Two-sided bounds on the π ionization energies of thiophenol

Thiophenol, C₆H₆S, has the SMILES Sc1ccccc1, whose order numbers its heavy atoms. It is held planar, with these (y, z) in Å: S1 (−0.11, 2.84), C2 (−0.06, 1.10), C3 (−1.28, 0.41), C4 (−1.31, −0.98), C5 (−0.13, −1.71), C6 (1.09, −1.03), C7 (1.12, 0.36), H on S1 (1.21, 3.04). The other hydrogens lie on the outer bisectors, with C–H = 1.09 Å. Ĥ is the Coulomb Hamiltonian of 8 π electrons (50 more are frozen) in 7 orbitals: π₁² π₂² π₃² π₄² of Hartree–Fock (RHF) in cc-pVDZ, and the 3 virtual π combinations closest to the STO-3G space. Its rounded integrals define a finite-basis problem, not the continuum one. Energies are in eV, with totals counted from E(RHF) = −628.248 Eh. The Fock levels are π₁ −14.23 (24% on C2), π₂ −11.36 (52% on S1), π₃ −9.36 (27% on C7), π₄ −8.25 (35% on S1), π₅ 6.35, π₆ 6.45 (33% on C4) and π₇ 12.55. Percentages are uncertified weights of orbitals on atoms and, below, of vectors in excitations i → a of the RHF determinant (only the largest are listed).

ψ is the lowest of 490 ¹A′ states (in Cs). Bound the vertical ionization energies I₁ ≤ I₂ ≤ …, counted within each symmetry, to ²A″ states of C₆H₆S⁺ in the same orbitals, with trial spaces of up to n + 1 holes and n particles (1h, 2h1p, …) and sharp floors under higher levels. Bounds are rounded outwards. Widths are taken from the printed bounds; other table entries, intermediate steps and diagnostics use unrounded values.

As exceptions, the intervals for I + ε and comparisons between bounds come from the printed numbers. In the tables, the Ritz value θ₁ is an upper bound, and so is rounded up.

A converged Temple bound fixes ψ's energy at −1.7807. Counted from there, Ritz values θ_j are upper bounds on I_j. Let W be the Gram matrix of their residuals, with W₁₁ = σ₁². Let β_m be level m + 1, rounded down after an untimed diagonalization and proved by a Cholesky factorization, so that I_(m+1) ≥ β_m. If θ_m < β_m, the eigenvalues of the m×m matrix θ_j δ_jk − W_jk/√((β_m − θ_j)(β_m − θ_k)) are lower bounds on I₁ to I_m (Lehmann; Temple for m = 1).

²A″ has 784 states, beginning with 90% π₄ hole, 90% π₃ hole, 85% π₂ hole and 68% π₁ hole, and β₁ = 9.35, β₂ = 10.91 and β₃ = 12.92. The bare π₄ hole has θ = 8.249 + 1.781, and 24% of its variance is from 2h1p terms; its largest part is 9.4% π₃² π₄ → π₆². At 3h2p, θ₁ = 8.286, θ₂ = 9.420, W₁₁ = 3.194, W₂₂ = 2.534 and |W₁₂| = 0.04651. Temple gives I₁ ≥ 8.286 − 3.194/(9.35 − 8.286) ≈ 5.28. For m = 2 the diagonal is 8.286 − 3.194/2.624 = 7.07 and 9.420 − 2.534/1.490 = 7.72, and the coupling 0.04651/√(2.624×1.490) = 0.0235, so I₁ ≥ 7.06 and I₂ ≥ 7.71.
space | size | ms | θ₁ | σ₁ | I₁ ≥ (m = 1) | I₁ ≥ (m = 2) | I₁ ≥ (m = 3) | I₂ without β₁ | I₃ without β₂
1h | 4 | 2 | 10.04 | 6.07 | – | – | – | ≤ 11.14 | ≤ 13.14
2h1p | 52 | 2 | 9.43 | 5.19 | – | −31.46 | −38.95 | [1.30, 10.36] | [1.99, 12.34]
3h2p | 244 | 5 | 8.29 | 1.79 | 5.28 | 7.06 | 7.53 | [8.69, 9.43] | [8.89, 11.04]
4h3p | 540 | 20 | 8.24 | 1.22 | 6.89 | 7.67 | 7.87 | [9.15, 9.37] | [10.02, 10.97]
5h4p | 732 | 49 | 8.2031 | 0.190 | 8.1717 | 8.1897 | 8.1953 | [9.3498, 9.3524] | [10.886, 10.915]
6h5p | 780 | 57 | 8.2027 | 0.123 | 8.1894 | 8.1970 | 8.1994 | [9.3521, 9.3523] | [10.901, 10.914]
At 6h5p, m = 3 is 4.0 times as tight as Temple.

The best bounds, including those from β, compare with Koopmans' theorem (ε is the Fock level, as rounded) as follows, for the distinct tabulated levels enclosed to within 2 eV:
state | largest part | I | width/I | Koopmans' −ε | I + ε
1 ²A″ | 90% π₄ hole | [8.1994, 8.2027] | 0.040% | 8.25 | [−0.0506, −0.0473]
2 ²A″ | 90% π₃ hole | [9.3521, 9.3523] | 0.0021% | 9.36 | [−0.0079, −0.0077]
3 ²A″ | 85% π₂ hole | [10.91, 10.914] | 0.037% | 11.36 | [−0.450, −0.446]